Bound states of a waveguide junction with three leads

← A · ↑
· B C D
· · · ↓

The lettered columns are 1, 1 and 1 wide, and the rows, from the top, 2 and 2 high. Each arrow continues its row or column to infinity. With hard walls, bound the eigenvalues λₙ of −∇² below the continuum.

Bounds are rounded outwards (lower ones down, upper ones up).

The leads are 1 and 2 wide, so the continuum's edge is π²/4 = 2.467401. Cutting off the leads and separating these pieces, with Neumann conditions on all sides that aren't entirely wall, can only lower any level that lies below the edge:

piece | size | hard on | levels/π²
A | 1×2 | right, top | too high: (1/2)² + (1/4)² = 5/16
B | 1×2 | left, bottom | too high: (1/2)² + (1/4)² = 5/16
C | 1×2 | bottom, top | too high: 0 + (1/2)² = 1/4
D | 1×2 | right | too high: (1/2)² + 0 = 1/4

No value is below 1/4, which already rules out such a level.

Cut each lead off. A hard wall at the cut raises the levels. A Robin wall with the coefficient κ = √(t − ε), where t is that lead's threshold, can only lower any level that lies below the energy ε. With ε at the edge, finite elements (Lehmann–Goerisch from below, Ritz from above) bracket the count:

lead kept, in widths | Robin levels ≥ | hard levels ≤ | count | time
0 | 3.297 | 3.483 | 0 | 0.2 s
1/2 | 2.998 | 3.337 | 0 | 0.3 s
3/2 | 2.610 | 3.039 | 0 | 0.3 s

So no level lies below the edge.